Freezing one spin at a time: a lower bound for an eight-site piece of the triangular lattice in the attractive Hubbard model

The sites, with one orbital each, lie on a triangular grid:

 1   2   3   4
   5       6
     7   8

The 10 nearest-neighbour bonds are 1–2–3–4, 7–8, 1–5, 2–5, 3–6, 4–6, 5–7 and 6–8. The Hamiltonian is H = −t Σ hᵢⱼ + U Σ nᵢ↑nᵢ↓, where hᵢⱼ = Σσ (c†ᵢσ cⱼσ + h.c.) hops along a bond. Here t = −1 and U = −2, so energies are in units of |t|.

We bound E₀, the lowest energy of this finite lattice model with eight electrons, from below using only 8×8 matrices.

Bounds are rounded outwards (lower ones down, upper ones up), unless marked “about”. Gaps and percentages come from the printed numbers.

The one-electron levels are −2, −1.532, −1.263, −0.516, −0.347, 1.183, 1.879 and 2.596, so eight free electrons close a shell below a gap of 0.169. Minimizing the one-body part and the interaction separately gives about −18.62. From above, the best determinant found gives −14.928 and a Lanczos vector of spin 0 over 4900 determinants gives E₀ ≤ −15.430, a correlation energy of 0.502.

Every multiplet has a state with four electrons of each spin. Write H = H↑ + H↓, where H↑ has the up spins' one-body terms and half of the interaction. The down electrons don't move in H↑ (a Falicov–Kimball model), so its minimum is found by freezing them on four sites, lowering those by 1, and filling the lowest four levels. H↓ has the same minimum. There are 70 patterns, in 38 symmetry classes, and all were bounded in interval arithmetic in <0.01 s. These are the lowest eight and the highest two. A bond is cut if just one of its ends holds a frozen electron.

frozen on | equivalent patterns | bonds cut | moving electrons there | energy ≥
{1, 3, 5, 6} | 2 | 7 | 2.81 | −7.8807
{1, 3, 6, 7} | 2 | 8 | 2.83 | −7.8515
{2, 3, 4, 5} | 2 | 5 | 2.69 | −7.8242
{2, 3, 5, 6} | 1 | 6 | 2.73 | −7.8137
{1, 2, 3, 5} | 2 | 3 | 2.65 | −7.8039
{1, 4, 5, 6} | 1 | 6 | 2.76 | −7.7826
{1, 2, 4, 5} | 2 | 4 | 2.62 | −7.7574
{1, 3, 4, 5} | 2 | 6 | 2.68 | −7.7538
{3, 5, 7, 8} | 2 | 6 | 2.52 | −7.4401
{1, 4, 7, 8} | 1 | 6 | not unique | −7.3752

With {1, 3, 5, 6} frozen, the filled levels are −2.614, −2.234, −1.860 and −1.173, and the next is −0.531. Before rounding, the filled levels add up to the table's first energy, so E₀ ≥ 2×(−7.8807) = −15.7614. That closes 90% of the distance from −18.62 to the upper bound and leaves 66% of the correlation energy.

Nothing yet makes the frozen and the moving electrons share one density, as the two spins do at Sᶻ = 0 in any multiplet. Adding Σ wᵢ(nᵢ↑ − nᵢ↓) to H↑ and subtracting it from H↓ leaves H unchanged, and keeps the halves mirror images. A moving electron now pays wᵢ and a frozen one −wᵢ. The table gives mean densities per spin and site for the pattern above, each rounded on its own, and tuned values of w, with w₁ = 0.

equivalent sites | frozen | moving | trial state | w
1, 4 | 1/2 | 0.55 | 0.54 | 0
2, 3 | 1/2 | 0.56 | 0.57 | −0.1
5, 6 | 1 | 0.65 | 0.58 | −0.15
7, 8 | 0 | 0.24 | 0.30 | −0.11

lowest patterns now | bonds cut | filled levels' sum ≥ | Σw over the pattern | energy ≥
{1, 3, 5, 6} | 7 | −8.2440 | −0.4 | −7.8440
{1, 3, 6, 7} | 8 | −8.2036 | −0.36 | −7.8436
{1, 2, 4, 5} | 4 | −8.0882 | −0.25 | −7.8382
{2, 3, 4, 5} | 5 | −8.1867 | −0.35 | −7.8367
{1, 2, 3, 4} | 4 | −8.0343 | −0.2 | −7.8343
{1, 3, 4, 5} | 6 | −8.0843 | −0.25 | −7.8343

So E₀ ≥ 2×(−7.8440) = −15.6880, and the gap shrinks by 22%, to 51% of the correlation energy. For other U and electron numbers N the same steps give:

U | N | a lowest pattern at w = 0 | bonds cut | E₀ ≥ | with tuned w | E₀ ≤ (determinant)
−4 | 8 | {1, 3, 6, 7} | 8 | −21.759 | −21.705 | −19.993
0.5 | 8 | {4, 5, 7, 8} | 5 | −9.802 | −9.714 | −9.587
2 | 8 | {1, 3, 7, 8} | 7 | −7.762 | −7.660 | −6.783
4 | 8 | {1, 3, 6, 7} | 8 | −5.759 | −5.725 | −3.950
8 | 8 | {1, 3, 6, 7} | 8 | −3.584 | −3.574 | −1.997
16 | 8 | {1, 3, 6, 7} | 8 | −1.941 | −1.941 | −0.999
−2 | 2 | {2} | 3 | −4.656 | −4.617 | −4.333
−2 | 4 | {3, 7} | 5 | −8.857 | −8.802 | −8.228
−2 | 6 | {2, 5, 6} | 7 | −12.917 | −12.646 | −12.060
−2 | 10 | {1, 2, 4, 6, 7} | 8 | −18.241 | −18.140 | −17.631
−2 | 12 | {1, 2, 3, 4, 7, 8} | 6 | −18.694 | −18.466 | −18.153
−2 | 14 | {1, 2, 4, 5, 6, 7, 8} | 3 | −17.747 | −17.653 | −17.494